Moment hierarchy for the spin-1 Heisenberg model on the bilayer honeycomb lattice, J = (0.6, 1)

Spins 1 sit on the infinite bilayer honeycomb lattice. Its 2D cell has four sites (A1 to A4), and A2(−1,0) is A2 shifted by (−1,0) cells. Each cell's eight bonds form two symmetry classes:
class 1, J₁ = 0.6: A1–A2, A1–A2(−1,0), A1–A2(0,−1), A3–A4, A3–A4(1,0), A3–A4(0,1) (in a layer, making separate nets)
class 2, J₂ = 1: A1–A4, A2–A3 (rungs, making dimers)
H = Σ J Sᵢ·Sⱼ counts each bond once, with ħ = 1. Bound the ground-state energy per site, e.

Bounds and proved ranges are rounded outwards (lower ends down, upper ends up), and a tiny safety margin can shift even round values. Gaps and percentages come from the printed numbers.

Let c₁, c₂ be the means of ⟨S·S⟩ over each class. Then e = 0.9 c₁ + 0.5 c₂. Squares give a first bound. Their four-spin terms cancel by S×S = iS, and an unbonded pair is given its extreme S·S.
Let S be A1's spin, and L₁ the sum over A2, A2(−1,0), A2(0,−1) and L₂ the spin of A4. For U = −3.41 S − 0.56 L₁ − L₂ + iS×(0.56 L₁ + L₂) and V = 3.41 + S·(0.56 L₁ + L₂),
  0 ≤ U†·U + V² = 34.8843 + 10.5168 S·L₁ + 17.46 S·L₂ + 0.9408 L₁² + 3.36 L₁·L₂ + 3L₂².
On average S·L₁ = 3c₁, S·L₂ = c₂, L₁² ≤ 12, L₁·L₂ ≤ 3 and L₂² = 2, so 31.5504 c₁ + 17.46 c₂ ≥ −62.2539.
Multiplying by 0.02853 gives e ≥ −1.77611 + R, with the remainder R = −0.00014 c₁ + 0.00187 c₂ (rounded away from zero). Since c₁ ≤ 1 and c₂ ≥ −2, R ≥ −0.00388. So e ≥ −1.7800.

Any state bounds e from above. These repeat a unit along the given cell vectors, perhaps with commuting or disjoint gates on top, so that interval arithmetic can evaluate them on the infinite lattice.
optimized unit | repeated by | e ≤
four unentangled spins | (1,0) (0,1) | −1.4 + 10⁻⁶
four spins with 8 commuting gates exp(−iθSᶻSᶻ), one a bond, in local axes | (1,0) (0,1) | −1.5999
two 10-site clusters | (2,−3) (1,1) | −1.5784
two 10-site clusters joined by six 3-site gates | (2,−3) (1,1) | −1.6224

The matrix ⟨P†Q⟩ over any list of operators is positive semidefinite in every state. A ground state averaged over symmetries keeps its energy, so entries can be equated under translations and 24 point operations, and many vanish or coincide by spin symmetries and time reversal. Optimizing over the remaining entries, or moments, is a semidefinite program, whose dual certificate is verified in interval arithmetic. The list is centred on A1, with 1 included, and reach is the sum of an operator's sites' distances from the centre, in bonds. For example, with A1, A2, A4 as sites 0 to 2, the matrix's real part, summed over components, includes
P \ Q | S₀ | S₁ | S₂ | iS₀×S₁ | iS₀×S₂
S₀ | 2 | c₁ | c₂ | −c₁ | −c₂
S₁ | c₁ | 2 | ⟨S₁·S₂⟩ | c₁ | 0
S₂ | c₂ | ⟨S₁·S₂⟩ | 2 | 0 | c₂
iS₀×S₁ | −c₁ | c₁ | 0 | 4 − c₁ − ⟨(S₀·S₁)²⟩ | 2⟨S₁·S₂⟩ − Re⟨(S₀·S₁)(S₀·S₂)⟩
iS₀×S₂ | −c₂ | 0 | c₂ | 2⟨S₁·S₂⟩ − Re⟨(S₀·S₁)(S₀·S₂)⟩ | 4 − c₂ − ⟨(S₀·S₂)²⟩

rung | operators added (how many) | moments | e ≥ | relative gap to −1.6224 | uncertified c₁, c₂ | seconds
1 | Sᵢ to reach 1 (5) | 4 | −2.8001 | 73% | −2.00, −2.00 | <0.1
2 | Sᵢ to reach 6 (110) | 69 | −2.8001 | 73% | −2.00, −2.00 | 0.1
3 | Sᵢ·Sⱼ on bonds to reach 9 (124) | 195 | −2.8001 | 73% | −2.00, −2.00 | 0.3
4 | Sᵢ×Sⱼ on bonds to reach 7 (76) | 342 | −1.7021 | 4.9% | −1.13, −1.38 | 0.8
5 | rank-2 SᵢSⱼ on bonds to reach 9 (124) | 436 | −1.7020 | 4.9% | −1.13, −1.38 | 1
6 | products of spins two steps apart to reach 2 (45) | 834 | −1.6789 | 3.5% | −1.10, −1.38 | 2
7 | three-spin products to reach 4 (84) | 1375 | −1.6694 | 2.9% | −1.09, −1.37 | 3
8 | Sᵢ to reach 8 (194); Sᵢ·Sⱼ on bonds to reach 15 (340); Sᵢ×Sⱼ on bonds to reach 11 (184); rank-2 SᵢSⱼ on bonds to reach 15 (340); products of spins two steps apart to reach 4 (162) | 3365 | −1.6661 | 2.7% | −1.09, −1.37 | 63
Rank 2 is the symmetric traceless part of the tensor product, and pairs two steps apart get all three products. Three-spin products live on connected triples, as Sᵢ(Sⱼ·Sₖ) and Sᵢ·(Sⱼ×Sₖ). The levels of a two-arm star require c₁ + c₂ ≥ −3, but rungs 1, 2 and 3 have −4.00, −4.00 and −4.00. Rung 4 has −2.51.

Starting from rung 7's −1.6694, each group of operators is either dropped or extended by one shell, and the extensions' gains were used to choose rung 8:
operators | e ≥ if dropped | next reach (how many) | moments | e ≥ if extended
Sᵢ | −1.7058 | 7 (149) | 1536 | −1.6689
Sᵢ·Sⱼ on bonds | −1.6743 | 11 (184) | 1485 | −1.6694
Sᵢ×Sⱼ on bonds | −1.6999 | 9 (124) | 1375 | −1.6682
rank-2 SᵢSⱼ on bonds | −1.6694 | 11 (184) | 1703 | −1.6694
products of spins two steps apart | −1.6760 | 4 (162) | 1766 | −1.6682
three-spin products | −1.6789 | 5 (132) | 1779 | −1.6690
Dropping Sᵢ costs most, 0.0364 or 77% of that rung's gap.

Rung 8 raises the −1.7800 worked out above to −1.6661, with a separate certificate that isn't printed. So −1.6661 ≤ e ≤ −1.6224, which is 0.2224 to 0.2661 below the unentangled state's −1.4. Quantum Monte Carlo on 896 sites at temperature 1/20 gives an uncertified −1.6508 ± 0.0003, 35% of the way from the lower bound to the upper. Minimizing and maximizing a mean under rung 7 and e ≤ −1.6224 bounds it too.
symmetry-averaged mean | rung 8, uncertified | best trial state | proved range
c₁ | −1.089 | −1.050 | −1.198 to −0.910
c₂ | −1.372 | −1.354 | −1.607 to −1.090
S·S on A1–A3 (2 steps) | 0.905 | not run | 0.766 to 0.979
S·S on A1–A1(1,0) (2 steps) | 0.798 | not run | 0.530 to 0.952
S·S on A1–A2(1,−1) (3 steps) | −0.777 | not run | −1.049 to −0.371
S·S on A1–A4(1,0) (3 steps) | −0.803 | not run | −1.002 to −0.510
S·S on A1–A3(1,−1) (4 steps) | 0.770 | not run | not run

At other values of J₁, rung 7 and a state with commuting gates, its repeating unit and angles chosen afresh for each row, give these bounds, beside the rung's uncertified means:
J₁ | e ≥ | e ≤ | relative gap | c₁ | c₂ | S·S on A1–A3
0 | −1.0001 | −0.8090 | 24% | −0.0001 | −2.00 | 0.0001
0.2 | −1.0943 | −1.0128 | 8.0% | −0.67 | −1.79 | 0.61
0.4 | −1.3548 | −1.2885 | 5.1% | −0.99 | −1.52 | 0.85
0.8 | −2.0047 | −1.9281 | 4.0% | −1.14 | −1.28 | 0.92
1 | −2.3507 | −2.2649 | 3.8% | −1.17 | −1.21 | 0.91
1.4 | −3.0592 | −2.9517 | 3.6% | −1.19 | −1.11 | 0.90